An acceptor in a cubic valence band under uniaxial strain

The Luttinger parameters are γ₁ = 1, γ₂ = 0.05 and γ₃ = 0.4. With spin-3/2 matrices J, in effective atomic units, H = 0.5625p² − 0.05Σ_a p_a²J_a² − 0.4Σ_(a<b) p_ap_b(J_aJ_b + J_bJ_a) + 0.25J_z² − 1/r. Enclose E, the lowest level with F_z = L_z + J_z ≡ 1/2 mod 4 and odd parity, in the 3D continuum.

Bounds, including intermediate ones, are rounded outwards (lower ones down, upper ones up). Gaps and percentages come from the printed numbers.

The bands' inverse masses are 0.9 and 1.1 along [001], and 0.2 and 1.8 along [111]. At p = 0 the states J_z = 3/2, 1/2, −1/2, −3/2 have energies 0.5625, 0.0625, 0.0625 and 0.5625, so the lowest edge is E₀ = 0.0625. The kinetic energy is ½p·Gp for a 12×12 matrix G, whose symmetric choice has eigenvalues −0.2083 (×4), 1.008 (×4), 2.1 (×2) and 2.3 (×2). The momenta commute, so −0.72iε_abc J_c + 0.47iε_abc J_c³ can be added to G_ab for free, which makes them 0.1920 (×4), 0.2043 (×4), 2.29875 (×2) and 2.90875 (×2).

The kinetic energy is at least 0.0955p², and the sector's lowest Coulomb level has n = 2, so E ≥ −1/(2·0.191·2²) + 0.0625 ≥ −0.5920. From above, the trial function r e^(−λr) with nℓ, m, spin = 2p, 1, −1/2 has ⟨H⟩ = 0.49λ² − 0.5λ + 0.0625, and λ = 0.51 gives E ≤ −0.0650.

To prove E ≥ ε, show that H − ε has no negative eigenvalue. For a share t of the kinetic energy, write H − ε = [t(p² + λ²)/2 − 1/r] + W. The bracket is diagonal in the Sturmians, which are Coulomb functions with the common exponent λ and ⟨1/r⟩ = 1. Its entries are tλn − 1, with n = radial nodes + ℓ + 1, so only the first few are negative. W is a sum of squares ‖Xψ‖². Projecting each Xψ on a few Sturmians can only lower it, and leaves a finite matrix (Bazley–Fox).

Now every square is projected on n ≤ N + 1 and ℓ ≤ max ℓ + 1. The upper bound is Rayleigh–Ritz's on n ≤ N, with its own λ, and both are checked in interval arithmetic.
N | max ℓ | functions | λ | t | lower | upper | gap/binding | seconds, given λ
2 | 1 | 3 | 1.9 | 0.19 | −0.29 | −0.072 | 1.2 | 0.05
3 | 2 | 6 | 1.6 | 0.19 | −0.193 | −0.080 | 0.63 | 0.04
4 | 3 | 16 | 1.6 | 0.16 | −0.149 | −0.105 | 0.25 | 0.05
6 | 5 | 47 | 1.6 | 0.14 | −0.1228 | −0.1136 | 0.051 | 0.05
8 | 6 | 89 | 1.6 | 0.14 | −0.1187 | −0.1156 | 0.017 | 0.08
11 | 7 | 212 | 2 | 0.089 | −0.11727 | −0.11672 | 0.0031 | 0.2
15 | 8 | 356 | 2 | 0.089 | −0.11707 | −0.11680 | 0.0015 | 0.3
19 | 9 | 690 | 2.5 | 0.057 | −0.116964 | −0.116915 | 2.7e-4 | 2
The binding energy obeys 0.179415 ≤ E₀ − E ≤ 0.179464, and relative gaps use its lower end. The earlier lower bound falls short of the best upper one by 265% (G's least eigenvalue).

At N = 11 and ε = −0.11727, W = ½p·(G − 0.089)p + diag(0.50177, 0.00177, 0.00177, 0.50177).

Keeping only the lowest angular momenta, at N = 11 and the same λ, with t searched afresh:
max ℓ | its weight in ψ at N = 19 (uncertified) | lower | upper
1 | 0.9446 | −0.28 | −0.082
3 | 0.0477 | −0.133 | −0.1108
5 | 0.0070 | −0.1187 | −0.1159

The best Ritz function's moments (uncertified), with the first trial's in brackets, are ⟨1/r⟩ ≈ 0.503 (0.255), ⟨r⟩ ≈ 2.74 (4.90), ⟨p²⟩ ≈ 1.17 (0.260), ⟨J_z⟩ ≈ 0.0745 (−0.500) and ⟨J_z²⟩ ≈ 0.538 (0.250).

Other levels, bounded the same way:
sector | level | lower | upper | level − E ≥ | ≤
F_z ≡ 3/2 mod 4, even | 1 | −0.3929 | −0.3885 | −0.2760 | −0.2715
F_z ≡ 1/2 mod 4, even | 1 | −0.6862 | −0.6838 | −0.5693 | −0.5668
F_z ≡ 3/2 mod 4, odd | 1 | −0.11982 | −0.11958 | −0.00291 | −0.00261

Varying the coefficient of J_z²:
coefficient of J_z² | E₀ | binding at least | at most
0 | 0 | 0.33771 | 0.33839
0.125 | 0.03125 | 0.23565 | 0.23620
0.25 | 0.0625 | 0.17941 | 0.17947
0.5 | 0.125 | 0.14691 | 0.14695
1 | 0.25 | 0.13608 | 0.13610